Weighted clusters for the spin-1/2 XXZ model on the ruby lattice with centred squares, J = (1, 1, 1), Δ = 2

Spins 1/2 sit on the infinite ruby lattice with centred squares. Its 2D cell has nine sites (A1 to A6, B1 to B3), and A4(0,1) is A4 shifted by (0,1) cells. Each cell's 24 bonds form three symmetry classes:
class 1, J₁ = 1: A1–A3, A1–A5, A2–A4, A2–A6, A3–A5, A4–A6 (making triangles)
class 2, J₂ = 1: A1–A2, A1–A4(0,1), A2–A3(−1,0), A3–A6(0,1), A4–A5(−1,0), A5–A6 (making hexagons)
class 3, J₃ = 1: A1–B1, A1–B2, A2–B1, A2–B3(−1,0), A3–B2, A3–B3, A4–B2(0,−1), A4–B3(−1,0), A5–B1, A5–B3, A6–B1, A6–B2(0,−1) (spokes, making a connected net)
H = Σ J (SˣᵢSˣⱼ + SʸᵢSʸⱼ + Δ SᶻᵢSᶻⱼ) counts each bond once, with Δ = 2 and ħ = 1. Bound the ground-state energy per site, e.

Bounds are rounded outwards (lower ones down, upper ones up). Gaps and percentages come from the printed numbers.

Let t₁, t₂, t₃ be the means of ⟨SˣSˣ + SʸSʸ⟩ over each class and z₁, z₂, z₃ those of ⟨SᶻSᶻ⟩ over each class. Then e = (2/3)t₁ + (2/3)t₂ + (4/3)t₃ + (4/3)z₁ + (4/3)z₂ + (8/3)z₃. One bond splits by its total Sᶻ, with levels −1, 0, 0.5. Term by term, e ≥ −(8/3) × 1 > −2.6667.

Any state bounds e from above. These repeat a unit along the given cell vectors, perhaps with commuting or disjoint gates on top, so that interval arithmetic can evaluate them on the infinite lattice.
optimized unit | repeated by | e ≤
nine unentangled spins | (1,0) (0,1) | −0.5185
nine spins with 24 commuting gates exp(−iθSᶻSᶻ), one a bond, in local axes | (1,0) (0,1) | −0.6377
one 16-site and one 11-site cluster | (1,0) (1,−3) | −0.6486
one 16-site and one 11-site cluster joined by five 4-site gates | (1,0) (1,−3) | −0.6753

For Anderson's cluster bound, spread one cell's total couplings, 6 for t₁, 6 for t₂, 12 for t₃, 12 for z₁, 12 for z₂ and 24 for z₃, over the matching terms in a cluster, to make an operator W. Averaged over its symmetry copies, ⟨W⟩ = 9e in the ground state, so e ≥ λ/9 for its lowest eigenvalue λ. The weights can be tuned, and other terms added with weights that cancel over equivalent places, since neither changes that average. These are six of 50 clusters tried with tuned weights, each the best trade-off of bound and simplicity in its size range, except V, picked as a weaker contrast:
I, a class-3 bond with four of its six neighbours: A1, B1, A5, A2, A3, B2
II, A1 with its six neighbours: A1, A3, A5, B1, B2, A2, A4(0,1)
III, A1 with its six neighbours and three further sites: A1, A3, A5, B3, B1, B2, A2, A4(0,1), A6, A6(0,1)
IV, a class-1 triangle with its nine neighbours: A1, A3, A5, B1, B2, B3, A2, A6, A2(1,0), A4(1,0), A4(0,1), A6(0,1)
V, a square with eight of its eleven neighbours: A1, A2, A6, A5, B2, B3, B2(0,−1), B3(−1,0), A3(−1,0), A3(0,−1), A4(1,0), A4(0,1)
VI, A1 with its six neighbours and seven further sites: A1, A3, A5, B3, B1, B2, A2, A4(0,1), A6, A6(0,1), A2(1,0), A4(1,0), A4, A2(0,1)

The table has certified lower bounds on e, with the number of free weights in brackets. The gap is from a row's best bound to the best trial state's energy, relative to that energy's magnitude, 0.6753.
cluster | sites | bonds by class | equal weights | tuned weights | added pair terms | added four-site terms | gap | seconds
I | 6 | 3+1+5 | −1.2671 | −0.8464 (12) | −0.8433 (14) | −0.8299 (39) | 23% | 0.2
II | 7 | 3+2+6 | −1.0240 | −0.7682 (6) | none free | −0.7679 (9) | 14% | 0.3
III | 10 | 5+4+10 | −0.8799 | −0.7629 (14) | −0.7580 (26) | not run | 12% | 1
IV | 12 | 6+6+12 | −0.8353 | −0.7476 (4) | none free | not run | 11% | 1
V | 12 | 2+6+8 | −1.3711 | −1.1328 (4) | −1.1237 (6) | not run | 66% | 2
VI | 14 | 10+6+12 | −0.8227 | −0.7418 (24) | −0.7401 (64) | not run | 9.6% | 27
On VI, tuned weights close 55% of the gap from −0.8227 and added pair terms 1.2%. The 10 sites of III beat the 12 of V by 0.3657.

Number the sites of IV from 1 to 12. Each row's terms share its weight evenly.
for | terms | equal weight | mean in a ground state of that W | tuned weight
t₁ | 1–2, 1–3, 2–3 | 3 | −0.076 | 6.2
t₁ | 7–8, 9–10, 11–12 | 3 | −0.310 | −0.2
t₂ | 1–7, 1–11, 2–9, 2–12, 3–8, 3–10 | 6 | −0.163 | 6
t₃ | 1–4, 1–5, 2–5, 2–6, 3–4, 3–6 | 6 | −0.127 | 9.6
t₃ | 4–7, 4–8, 5–11, 5–12, 6–9, 6–10 | 6 | −0.072 | 2.4
z₁ | 1–2, 1–3, 2–3 | 6 | −0.064 | 11.7
z₁ | 7–8, 9–10, 11–12 | 6 | −0.194 | 0.3
z₂ | 1–7, 1–11, 2–9, 2–12, 3–8, 3–10 | 12 | −0.122 | 12
z₃ | 1–4, 1–5, 2–5, 2–6, 3–4, 3–6 | 12 | −0.074 | 14.7
z₃ | 4–7, 4–8, 5–11, 5–12, 6–9, 6–10 | 12 | −0.024 | 9.3
Equal weights let z₁ be −0.194 on 7–8 but −0.064 on the equivalent 1–2. Tuning gives these two terms the weights 0.10 and 3.9, and both means become −0.073 in a mixture of the tuned W's lowest states. For total Sᶻ = 0, 1, 2, 3, 4, W's lowest levels are −6.7282, −6.6046, −6.3277, −5.0181, −2.8481, and no other sector goes below the least of them. With these rounded weights, interval Cholesky factorization proves W ≥ −6.7283, so e ≥ −0.7476.

The best lower bound is the table's entry for VI with added pair terms, whose certificate isn't printed. So −0.7401 ≤ e ≤ −0.6753, which is 0.1568 to 0.2216 below the unentangled state's −0.5185. Diagonalizing 9 sites with periods (1,0) (0,1) gives an uncertified −0.7249.
uncertified mean | optimum of cluster VI | best trial state | difference × coefficient in e
t₁ | −0.1109 | −0.1014 | 0.0063
t₂ | −0.1395 | −0.0877 | 0.0345
t₃ | −0.1286 | −0.1176 | 0.0147
z₁ | −0.0713 | −0.0742 | −0.0039
z₂ | −0.0845 | −0.0701 | 0.0192
z₃ | −0.0727 | −0.0750 | −0.0061
The last column adds up to 0.0647, which differs from cluster VI's gap of 0.0648 owing to rounding.

Retuning cluster IV, without added terms, at other values of Δ gives these bounds, beside some of its uncertified means:
Δ | e ≥ | z₁ | z₂ | z₃
0.5 | −0.4652 | −0.06 | −0.07 | −0.06
1 | −0.5536 | −0.06 | −0.08 | −0.07
1.5 | −0.6486 | −0.07 | −0.08 | −0.07
2.5 | −0.8493 | −0.08 | −0.09 | −0.07
3 | −0.9529 | −0.08 | −0.09 | −0.07
4 | −1.1637 | −0.08 | −0.09 | −0.07
Used as a trial state at another Δ, the original ground state has energy e + ((2/3)z₁ + (2/3)z₂ + (4/3)z₃)(Δ − 2), which can't be below that row's bound. Since e ≤ −0.6753, Δ = 4 gives (2/3)z₁ + (2/3)z₂ + (4/3)z₃ ≥ (−1.1637 + 0.6753)/2 ≥ −0.245 and Δ = 0.5 gives (2/3)z₁ + (2/3)z₂ + (4/3)z₃ ≤ (−0.4652 + 0.6753)/(−1.5) ≤ −0.140.